Weighted Anderson clusters for a spin-(½, ½, 3/2, ½) Heisenberg strip with four sites, one pentagon and one pendant spin per cell

Each cell n ∈ ℤ has spins aₙ, bₙ, cₙ and dₙ of lengths ½, ½, 3/2 and ½ (ħ = 1), and

H = Σₙ [1.5 (aₙ·bₙ + aₙ·dₙ + cₙ·aₙ₊₁ + aₙ·aₙ₊₁) − dₙ·cₙ₊₁].

Bound the ground-state energy per cell, e, by sharing each coupling among its copies in a finite cluster, equally and then optimally.

Gaps and percentage ranges come from the printed, rounded bounds, and the ranges are rounded outwards (lower ends down, upper ends up). A tiny safety margin can put a bound just below a level that is a round number.

If the translates of K add up to H, then e is at least K's lowest level. All bounds are verified and rounded outwards. On the consecutive sites d₁, a₂, b₂, c₂, d₂, a₃ (written d₁…a₃), equal shares give

K = (3/2) (a₂·b₂ + a₂·d₂ + c₂·a₃ + a₂·a₃) − d₁·c₂.

The sectors of K begin at −2.370 for total spin 0 (4 multiplets), −4.282 for 1 (10), −4.101 for 2 (10), −2.410 for 3 (5) and 1.5 for 4 (1). So e ≥ −4.282.

On c₁…a₃, equal shares give

K = (3/2) (a₂·b₂ + a₂·d₂ + a₂·a₃) + (3/4) (c₁·a₂ + c₂·a₃) − d₁·c₂.

The lowest sectors of K begin at −3.8772 for total spin ½ (20 multiplets), −3.826 for 3/2 (29), −3.732 for 5/2 (26) and −3.570 for 7/2 (16). So e ≥ −3.878.

The lowest multiplet has ⟨c₁·a₂⟩ = −0.82 and ⟨c₂·a₃⟩ = −1.14. To first order, moving part of a positive coupling to a copy with a higher mean raises the level. Optimizing and rounding gives

K = 1.5 a₂·b₂ + 1.5 a₂·d₂ + 1.5 c₁·a₂ + 1.5 a₂·a₃ − d₁·c₂.

The lowest sectors of K begin at −3.75000 for total spin ½, −3.75000 for 3/2, −3.75 for 5/2, −3.75 for 7/2 and −3.75 for 9/2. So e ≥ −3.75001. This cluster's −3.75 in the table below was confirmed in exact arithmetic.

Matrix-product states of bond dimension χ give e ≤ −3.496 (χ = 2), −3.573 (χ = 4), −3.583 (χ = 8), −3.587 (χ = 16) and −3.588 (χ = 32 to 48). For 9 of the 16 clusters tried, picked by their results, the table has the lower bound with equal shares, that level's total spin, and the bound with optimized shares. A gap is the distance to −3.588 as a fraction of |e| ≈ 3.588.

cluster | spins | states | equal shares | total spin | gap | optimized | gap | time
d₁…a₃ | 6 | 128 | −4.282 | 1 | 19% | −4.282 | 19% | 0.01 s
c₁…a₃ | 7 | 512 | −3.878 | ½ | 8.1% | −3.75 | 4.5% | 0.05 s
a₁…d₂ | 8 | 1024 | −3.888 | 0 | 8.4% | −3.75001 | 4.5% | 0.03 s
b₁…a₃ | 8 | 1024 | −3.878 | degenerate | 8.1% | −3.75001 | 4.5% | 0.05 s
c₁…b₃ | 8 | 1024 | −3.828 | 0 | 6.7% | −3.75001 | 4.5% | 0.06 s
d₁…c₃ | 8 | 1024 | −4.060 | 0 | 13% | −4.018 | 12% | 0.06 s
a₁…a₃ | 9 | 2048 | −3.897 | ½ | 8.6% | −3.691 | 2.9% | 0.2 s
d₁…a₄ | 10 | 4096 | −3.905 | 1 | 8.8% | −3.664 | 2.1% | 0.4 s
c₁…a₄ | 11 | 16384 | −3.743 | ½ | 4.3% | −3.658 | 2.0% | 2 s

So −3.658 ≤ e ≤ −3.588. The lower bound comes from the row c₁…a₄, whose shares are listed below. Optimized, a₁…a₃ already beats the −3.743 of eleven spins with equal shares. The cluster d₁…c₃, which cuts a₁·d₁, c₁·a₂, a₁·a₂ on the left and a₃·d₃, c₃·a₄, a₃·a₄ on the right, leaves an optimized gap of 0.430, which is 2.7 times the 0.16201 of a₁…d₂, which cuts c₀·a₁, a₀·a₁, d₀·c₁ on the left and c₂·a₃, a₂·a₃, d₂·c₃ on the right.

On c₁…a₄, the rounded shares below, listed from left to right, prove e ≥ −3.658. At the optimum, some state of the lowest level gives all copies of a term one mean. The means are uncertified.

term | copies' means at equal shares | new shares | common mean at the optimum | trial state
aₙ·bₙ | −0.40, −0.38 | 0.21, 1.29 | −0.348 | −0.351
aₙ·dₙ | −0.34, −0.38 | 0.25, 1.25 | −0.342 | −0.314
cₙ·aₙ₊₁ | −0.95, −0.89, −1.17 | 0.19, 1.28, 0.03 | −1.001 | −1.015
aₙ·aₙ₊₁ | −0.26, −0.27 | 0.83, 0.67 | −0.259 | −0.236
dₙ·cₙ₊₁ | 0.74, 0.70 | −0.85, −0.15 | 0.731 | 0.715

The classical energy is −3, so fluctuations deepen it by 19.6 to 22.0%. Linear spin-wave theory gives −3.5584, above [−3.658, −3.588].

With coupling J on dₙ·cₙ₊₁, the cluster c₁…a₃ has these rounded best shares. The upper bounds use χ ≤ 16.

J | equal-share bound | shares of cₙ·aₙ₊₁ | e ≥ | e ≤
−0.25 | −3.334 | 1.5, 0 | −3.1875 | −3.059
−0.5 | −3.513 | 1.5, 0 | −3.375 | −3.233
−1.5 | −4.246 | 1.5, 0 | −4.125 | −3.946
−2 | −4.617 | 1.5, 0 | −4.5 | −4.309